Lowest level of an undecomino with repulsive and attractive walls

· · · · · A ·
· B C D E F G
H I J · · K ·

In the union of these 11 unit squares, a particle has the energy ∫|∇ψ|² + ∮αψ², so that ∂ψ/∂n + αψ = 0 on the boundary. Here α = −1 along the left of H, the bottom of HIJ and the top of H; and α = 2 on every other wall. Bound the lowest eigenvalue λ, in the continuum, and decide its sign. How does λ respond to a change of one wall?

Bounds are rounded outwards (lower ones down, upper ones up). Gaps come from the printed numbers.

A constant ψ gives λ ≤ (2×17 − 1×5)/11 = 29/11. Along a straight run of squares, the energy per unit probability is at least the lowest level of an interval with the same length and end coefficients.

direction | runs | length | α at the ends | level ≥
along x | A, K | 1 | 2, 2 | 2.960
along x | BCDEFG | 6 | 2, 2 | 0.202
along x | HIJ | 3 | −1, 2 | −0.997
along y | AFK | 3 | 2, 2 | 0.631
along y | BI, CJ | 2 | −1, 2 | −0.975
along y | D, E, G | 1 | 2, 2 | 2.960
along y | H | 1 | −1, −1 | −2.383

No square's two runs are cheaper than H's, so slicing gives λ ≥ −3.38.

From above, try a piecewise bilinear ψ with these corner values:

 ·  ·  ·  ·  ·  0  0  ·
 ·  0  0  0  0  0  0  0
20  3  1  0  0  0  0  0
19  7  2  0  ·  0  0  ·

Summed over A to K, ∫|∇ψ|² = (0 + 34 + 4 + 0 + 0 + 0 + 0 + 1300 + 120 + 16 + 0)/6 = 737/3 and ∫ψ² = (0 + 52 + 4 + 0 + 0 + 0 + 0 + 6046 + 438 + 28 + 0)/36 = 1642/9. The integral of ψ² is 2224/3 where α = −1 and 3 where α = 2. So λ ≤ −4407/1642 ≤ −2.683.

Hersch's method gives each shared edge its own number p, and adds p∫ψ² over that edge to the energy on one side and −p∫ψ² on the other, which changes nothing in total. Each square then separates into intervals with these Robin coefficients at their ends (α at walls), and λ is at least the lowest square's level. The table gives each interval's two coefficients and its ground state, with rounded constants and coordinates measured within the square, and adds up the exact levels, each rounded down.

square | x ends: ground state | y ends: ground state | level ≥
A | (2, 2): cos(1.72x − 0.86) | (−2.4, 2): cosh(2.40(1−y) + 1.2) | 2.960 − 5.778 = −2.818
B | (2, 1.6): cos(1.65x − 0.88) | (−2.4, 2): cosh(2.40(1−y) + 1.2) | 2.724 − 5.778 = −3.054
C | (−1.6, 2.4): sinh(1.57(1−x) + 0.78) | (−1, 2): sinh(0.871(1−y) + 0.47) | −2.470 − 0.759 = −3.229
D | (−2.4, 2.4): exp(−2.4x) | (2, 2): cos(1.72y − 0.86) | −5.760 + 2.960 = −2.800
E | (−2.4, 2.5): sinh(2.40(1−x) + 1.9) | (2, 2): cos(1.72y − 0.86) | −5.757 + 2.960 = −2.797
F | (−2.5, 2.4): cosh(2.50(1−x) + 1.9) | (2.4, 2.4): cos(1.84y − 0.92) | −6.254 + 3.369 = −2.885
G | (−2.4, 2): cosh(2.40(1−x) + 1.2) | (2, 2): cos(1.72y − 0.86) | −5.778 + 2.960 = −2.818
H | (−1, 1.5): sinh(0.929(1−x) + 0.72) | (−1, −1): cosh(1.54y − 0.77) | −0.864 − 2.383 = −3.247
I | (−1.5, 1.5): exp(−1.5x) | (−1, 2.4): sinh(0.831(1−y) + 0.36) | −2.250 − 0.692 = −2.942
J | (−1.5, 2): sinh(1.48(1−x) + 0.95) | (−1, 1): exp(−y) | −2.181 − 1.000 = −3.181
K | (2, 2): cos(1.72x − 0.86) | (2, −2.4): cosh(2.40y + 1.2) | 2.960 − 5.778 = −2.818

Hence λ ≥ −3.247, set by H. Subdividing tightens this. Each row below uses the optimal p on its grid for the lower bound, and Rayleigh–Ritz with piecewise biquadratic functions for the upper one. The best trial state's kinetic energy is 1.90. Graded parts grow as 1:3:5:… from both ends.

parts per side | numbers p | functions | lower | upper | gap/kinetic energy | time
1 | 11 | 67 | −3.225 | −3.128 | 5.1% | 6 ms
2 equal | 66 | 221 | −3.191 | −3.147 | 2.3% | 20 ms
4 graded | 308 | 793 | −3.169 | −3.156 | 0.68% | 40 ms
8 graded | 1320 | 2993 | −3.1613 | −3.1580 | 0.17% | 0.1 s
16 graded | 5456 | 11617 | −3.15913 | −3.15830 | 0.044% | 0.5 s

The attraction pulls λ below zero, which the bilinear trial state is the first to prove.

With a single wall changed, the same two methods give these enclosures of λ, for seven of the 16 walls.

wall | α | lower | upper
top of H | −1 → 0 | −2.336 | −2.334
left of H | −1 → 0 | −1.550 | −1.546
bottom of HIJ | −1 → 0 | −2.149 | −2.146
bottom of K | 2 → 0 | −3.160 | −3.158
top of G | 2 → 0 | −3.160 | −3.158
right of G | 2 → 0 | −3.160 | −3.158
top of BCDE | 2 → 0 | −3.161 | −3.158